The order of the levels of the Cornell potential for strangeonium

In the continuum in three dimensions, H = −2∇² + V(r), in GeV and GeV⁻¹, for two quarks of mass 0.5, with V(r) = −0.25/r + 0.2r. A level's label starts with its number of radial nodes plus one. In what order do the lowest levels come, and how short a proof does each step have?

Bounds are rounded outwards (lower ones down, upper ones up), and each staircase's heights away from the curve that it bounds, sometimes with an extra margin. Gaps between levels come from the printed numbers.

At a fixed energy ε, w = √r times the radial function obeys w″ = Qw in the variable ln r, with Q = (ℓ + ½)² + 0.5r²(V − ε). By Sturm's theorem its zeros count the sector's levels below ε, and raising Q can only remove zeros. So a staircase above Q can prove that one level is below ε, and a staircase below Q that the next is above. The table lists consecutive levels from a validated integration, with the running number of states, not counting spin. It then gives the uncertified kinetic energy, the gap to the next level, between the middles of their intervals and relative to the lower one's kinetic energy, a separating ε, and the fewest steps found for the two staircases, with at most 60 each and round radii.

level | E between | states | ⟨T⟩ | gap | ε | steps
1s | 0.9075 and 0.9076 | 1 | 0.371 | 130% | 1.2 | 6 + 3
1p | 1.3881 and 1.3882 | 4 | 0.503 | 61% | 1.5 | 11 + 9
2s | 1.6929 and 1.6930 | 5 | 0.611 | 15% | 1.76 | 39 + 29
1d | 1.7852 and 1.7853 | 10 | 0.625 | 43% | 1.9 | 9 + 10
2p | 2.0565 and 2.0566 | 13 | 0.718 | 12% | 2.11 | 37 + 22
1f | 2.1392 and 2.1393 | 20 | 0.738 | 25% | 2.19 | 17 + 21
3s | 2.3234 and 2.3235 | 21 | 0.812 | 7.9% | – | none found
2d | 2.3872 and 2.3873 | 26 | 0.822 | 9.4% | 2.44 | 33 + 24
1g | 2.4648 and 2.4649 | 35 | 0.843 | – | – | –

Three of these pairs of staircases are written out below. On a step of height ±k², let a be k times its length in ln r. Then y = w′/w becomes k(y + k tanh a)/(k + y tanh a) for +k², and k(y − k tan a)/(k + y tan a) for −k². A finite first step starts w at y = k, and the last step adds a zero if it's entered with y < −k. A wall is an infinitely high step, which starts w at zero or ends the count. Each row gives the radius where a step ends, its height (proved in interval arithmetic), a, the new y and the zeros so far. The proof itself uses unrounded a and y.

For 1p < 1.5, Q = 0.025(90 − 5r − 30r² + 4r³), and a staircase above Q must give at least one zero:
r | height | a | y | zeros
1.55 | 2.26 | – | 1.503 | 0
2.2 | 0.63 | 0.2780 | 1.136 | 0
2.8 | −0.59 | 0.1852 | 0.7765 | 0
3.4 | −1.78 | 0.2590 | 0.3664 | 0
4.1 | −2.91 | 0.3194 | −0.1845 | 0
5.9 | −3.97 | 0.7252 | −2.125 | 0
6.7 | −2.17 | 0.1873 | −3.309 | 0
7.5 | 1.32 | 0.1296 | −5.026 | 0
8.7 | 10.25 | 0.4752 | −11.81 | 0
11.5 | 53.72 | 2.045 | 8.457 | 1
∞ | wall | – | – | 1

For 2s > 1.5, Q = 0.025(10 − 5r − 30r² + 4r³), and a staircase below Q must give at most one zero:
r | height | a | y | zeros
0.33 | 0.13 | – | 0.3606 | 0
0.67 | −0.15 | 0.2743 | 0.1994 | 0
1 | −0.53 | 0.2916 | −0.01767 | 0
1.35 | −1.04 | 0.3060 | −0.3418 | 0
1.85 | −1.92 | 0.4366 | −1.117 | 0
2.55 | −3.29 | 0.5821 | −3.885 | 0
7.5 | −6.64 | 2.780 | −1.853 | 1
9.2 | −0.69 | 0.1697 | −3.230 | 1
∞ | 13.48 | – | k ≈ 3.672 | 1

For 1d < 1.9, Q = 0.025(250 − 5r − 38r² + 4r³), and a staircase above Q must give at least one zero:
r | height | a | y | zeros
2.65 | 6.26 | – | 2.502 | 0
3.6 | 1.11 | 0.3228 | 1.626 | 0
4.4 | −1.84 | 0.2722 | 0.9346 | 0
5.3 | −4.17 | 0.3800 | 0.1005 | 0
7.4 | −6.17 | 0.8291 | −2.500 | 0
8.4 | −2.56 | 0.2028 | −4.168 | 0
9.7 | 6.92 | 0.3785 | −7.530 | 0
12 | 40.76 | 1.358 | 58.25 | 1
∞ | wall | – | – | 1

For 2p > 1.9, Q = 0.025(90 − 5r − 38r² + 4r³), and a staircase below Q must give at most one zero:
r | height | a | y | zeros
1.25 | 0.8 | – | 0.8944 | 0
1.8 | −0.5 | 0.2578 | 0.5309 | 0
2.35 | −2 | 0.3771 | −0.02541 | 0
3 | −4 | 0.4884 | −1.095 | 0
3.8 | −6.5 | 0.6027 | −4.046 | 0
8.4 | −11.3 | 2.666 | −1.431 | 1
9.5 | −6.6 | 0.3161 | −2.777 | 1
11 | 1 | 0.1466 | −4.417 | 1
14.5 | 19 | 1.204 | −5.053 | 1
∞ | 105.5 | – | k ≈ 10.27 | 1

For 1f < 2.19, Q = 12.25 − 0.125r − 1.095r² + 0.1r³, and a staircase above Q must give at least one zero:
r | height | a | y | zeros
2.7 | 12.26 | – | 3.501 | 0
3.5 | 5.9 | 0.6304 | 2.691 | 0
4 | 2.69 | 0.2190 | 2.249 | 0
4.5 | 0.64 | 0.09423 | 1.839 | 0
4.9 | −1.37 | 0.09967 | 1.488 | 0
5.3 | −2.88 | 0.1332 | 1.128 | 0
5.7 | −4.28 | 0.1505 | 0.7521 | 0
6.1 | −5.51 | 0.1592 | 0.3569 | 0
6.6 | −6.55 | 0.2016 | −0.1617 | 0
8.1 | −7.46 | 0.5594 | −1.944 | 0
8.7 | −5.86 | 0.1730 | −2.753 | 0
9.3 | −3.18 | 0.1189 | −3.637 | 0
10 | 1.51 | 0.08918 | −4.788 | 0
11 | 11.49 | 0.3231 | −6.672 | 0
12 | 25.88 | 0.4426 | −10.02 | 0
14.5 | 85.08 | 1.746 | 60.58 | 1
∞ | wall | – | – | 1

For 3s > 2.19, Q = 0.005(50 − 25r − 219r² + 20r³), and a staircase below Q must give at most two zeros:
r | height | a | y | zeros
0.16 | 0.2 | – | 0.4472 | 0
0.31 | 0.1 | 0.2092 | 0.3967 | 0
0.6 | −0.2 | 0.2953 | 0.2053 | 0
0.79 | −0.5 | 0.1945 | 0.06240 | 0
0.95 | −0.8 | 0.1650 | −0.08550 | 0
1.15 | −1.2 | 0.2093 | −0.3235 | 0
1.4 | −1.8 | 0.2639 | −0.7339 | 0
1.65 | −2.5 | 0.2598 | −1.317 | 0
2 | −3.6 | 0.3650 | −2.778 | 0
2.4 | −5 | 0.4077 | −8.079 | 0
3.8 | −10.6 | 1.496 | 1.604 | 1
4.3 | −12.6 | 0.4388 | −0.05112 | 1
4.7 | −14.2 | 0.3352 | −1.370 | 1
5.3 | −16.3 | 0.4851 | −4.260 | 1
8.9 | −20.2 | 2.330 | 0.2397 | 2
9.8 | −17.2 | 0.3995 | −1.475 | 2
10.5 | −12.1 | 0.2400 | −2.596 | 2
11 | −6.1 | 0.1149 | −3.279 | 2
12 | −0.6 | 0.06740 | −4.663 | 2
13.5 | 13.8 | 0.4375 | −6.486 | 2
∞ | 45 | – | k ≈ 6.708 | 2